Casimir bounds for spins 1/2 on a ring of 16 with third-neighbour bonds

All 16 sites have spin s = 1/2. H = Σ J Sᵢ·Sⱼ over 32 bonds:
J = 4 on 1–2, 1–16, 2–3, 3–4, 4–5, 5–6, 6–7, 7–8, 8–9, 9–10, 10–11, 11–12, 12–13, 13–14, 14–15, 15–16
J = 1 on 1–4, 1–14, 2–5, 2–15, 3–6, 3–16, 4–7, 5–8, 6–9, 7–10, 8–11, 9–12, 10–13, 11–14, 12–15, 13–16
Bound E₀, the lowest of its 65,536 energies, by splitting H into solvable pieces.

Bounds are rounded outwards (lower ones down, upper ones up). Gaps, the slack and its shares come from the printed numbers.

If H is a sum of pieces, E₀ is at least the sum of their lowest eigenvalues. S(A) sums the spins on the sites A, so S(A)² = Σ s(s+1) + 2Σ Sᵢ·Sⱼ. Two such spins of sizes a and b, coupled to c (written a ⊗ b → c), have S(A)·S(B) = [c(c+1) − a(a+1) − b(b+1)]/2. Images are under the 32 symmetries generated by (2 16)(3 15)(4 14)(5 13)(6 12)(7 11)(8 10) and (1 2 3 4 5 6 7 8 9 10 11 12 13 14 15 16).

Minimizing each bond, E₀ ≥ −16×4×(1/2)×(1/2 + 1) − 16×(1/2)×(1/2 + 1) = −60. That would need S₁·S(2,4,14,16) = −4×0.75 = −3, below its minimum −1.5.

A star is a site with some of its neighbours. A linear program shares the couplings among stars:
  0.5 S₁·S(2,4,14,16) ≥ −0.5×(1/2)×(2 + 1) = −0.75 [16 images]
  1.5 S₁·S(2,16) ≥ −1.5×(1/2)×(1 + 1) = −1.5 [16 images]
Pairs in several pieces get their full J: 2×1.5 + 2×0.5 = 4 on 1–2; 2×0.5 = 1 on 1–4 (and pairs equivalent by symmetry). So E₀ ≥ −16×0.75 − 16×1.5 = −36. Bicliques such as S(1,3)·S(2,4,16) gain nothing.

Any state's mean energy bounds E₀ from above. A collinear state with 2, 4, 6, 8, 10, 12, 14, 16 down satisfies every bond and gives −16×1 − 16×0.25 = −20. In a coupled state Sᵢ acts as gᵢS(A) (projection theorem), with g = 1 at first. Joining A to B adds the energy K times the product S(A)·S(B), where K = Σ J gᵢgⱼ over the bonds between them:
  Align S(10,12) to 1: g = 1/2.
  Align S(13,15) to 1: g = 1/2.
  S(13,15) with S₁₄, 1 ⊗ 1/2 → 1/2: product (0.75 − 2 − 0.75)/2 = −1, K = 2×4×(1/2) = 4, energy −4; g scales by (2 − 1)/0.75 = 4/3 and −1/3.
  S₁ with S(13,14,15), 1/2 ⊗ 1/2 → 1: product (2 − 0.75 − 0.75)/2 = 0.25, K = 1×(−1/3) = −1/3, energy −1/12; g scales by 1/2 and 1/2.
  S(1,13,14,15) with S₁₆, 1 ⊗ 1/2 → 1/2: product (0.75 − 2 − 0.75)/2 = −1, K = 4×(1/2) + 1×(1/3) + 4×(1/3) = 11/3, energy −11/3; g scales by (2 − 1)/0.75 = 4/3 and −1/3.
  S(10,12) with S₁₁, 1 ⊗ 1/2 → 1/2: product (0.75 − 2 − 0.75)/2 = −1, K = 2×4×(1/2) = 4, energy −4; g scales by (2 − 1)/0.75 = 4/3 and −1/3.
  S₈ with S(10,11,12), 1/2 ⊗ 1/2 → 1: product (2 − 0.75 − 0.75)/2 = 0.25, K = 1×(−1/3) = −1/3, energy −1/12; g scales by 1/2 and 1/2.
  S(1,13,14,15,16) with S₃, 1/2 ⊗ 1/2 → 1: product (2 − 0.75 − 0.75)/2 = 0.25, K = 1×(−1/3) = −1/3, energy −1/12; g scales by 1/2 and 1/2.
  S(1,3,13,14,15,16) with S₂, 1 ⊗ 1/2 → 1/2: product (0.75 − 2 − 0.75)/2 = −1, K = 4×(1/3) + 4×(1/2) + 1×(2/9) = 32/9, energy −32/9; g scales by (2 − 1)/0.75 = 4/3 and −1/3.
  S(1,2,3,13,14,15,16) with S₅, 1/2 ⊗ 1/2 → 1: product (2 − 0.75 − 0.75)/2 = 0.25, K = 1×(−1/3) = −1/3, energy −1/12; g scales by 1/2 and 1/2.
  S(1,2,3,5,13,14,15,16) with S₄, 1 ⊗ 1/2 → 1/2: product (0.75 − 2 − 0.75)/2 = −1, K = 1×(2/9) + 4×(1/3) + 4×(1/2) = 32/9, energy −32/9; g scales by (2 − 1)/0.75 = 4/3 and −1/3.
  S(1…5,13,14,15,16) with S₇, 1/2 ⊗ 1/2 → 1: product (2 − 0.75 − 0.75)/2 = 0.25, K = 1×(−1/3) = −1/3, energy −1/12; g scales by 1/2 and 1/2.
  S(8,10,11,12) with S₉, 1 ⊗ 1/2 → 1/2: product (0.75 − 2 − 0.75)/2 = −1, K = 4×(1/2) + 4×(1/3) + 1×(1/3) = 11/3, energy −11/3; g scales by (2 − 1)/0.75 = 4/3 and −1/3.
  S(1…5,7,13,14,15,16) with S(8…12), 1 ⊗ 1/2 → 1/2: product (0.75 − 2 − 0.75)/2 = −1, K = 1×(1/3)×(2/3) + 4×(1/2)×(2/3) + 1×(4/9)×(1/2) + 2×1×(8/81)×(4/9) + 4×(8/81)×(4/9) + 1×(−2/9)×(−4/81) = 1496/729, energy −1496/729; g scales by (2 − 1)/0.75 = 4/3 and −1/3.
  S(1…5,7…16) with S₆, 1/2 ⊗ 1/2 → 0: product (0 − 0.75 − 0.75)/2 = −0.75, K = 1×(8/27) + 4×(4/9) + 4×(2/3) + 1×(1/9) = 131/27, energy −131/36.
So E₀ ≤ −2×4 − 5×1/12 − 2×11/3 − 2×32/9 − 1496/729 − 131/36 < −28.552, with S = 0.

method | certified E₀ | relative gap to −31.529
32 bonds | ≥ −60.000 | 90%
+ 176 stars | ≥ −36.000 | 14%
+ 48 bicliques | ≥ −36.000 | 14%
+ mixtures of S(A)², S(B)², S(A)·S(B) on pairs, ≤ 6 connected sites, stars or bicliques (<0.1 s) | ≥ −36.000 | 14%
SDP, ⟨O†O⟩ ≥ 0 for O linear in the spins (8 moments, <0.1 s) | ≥ −60.001 | 90%
SDP, O quadratic (220 moments, 0.3 s) | ≥ −31.778 | 0.79%
collinear | ≤ −20.000 | 37%
coupled | ≤ −28.552 | 9.4%
matrix-product state (70 multiplets kept, S = 0, 1 s) | ≤ −31.529 | 0

Uncertified ⟨Sᵢ·Sⱼ⟩, averaged over images, in the matrix-product state (coupled state in brackets): −0.440 (−0.409) on 1–2, −0.212 (−0.149) on 1–4. The last split's slack, −31.529 + 36 = 4.471, divides among its pieces by how far their means in that state (from unrounded correlations) exceed their minima:
piece | mean | minimum | share with images
1.5 S₁·S(2,16) | −1.319 | −1.5 | 65%
0.5 S₁·S(2,4,14,16) | −0.651 | −0.75 | 35%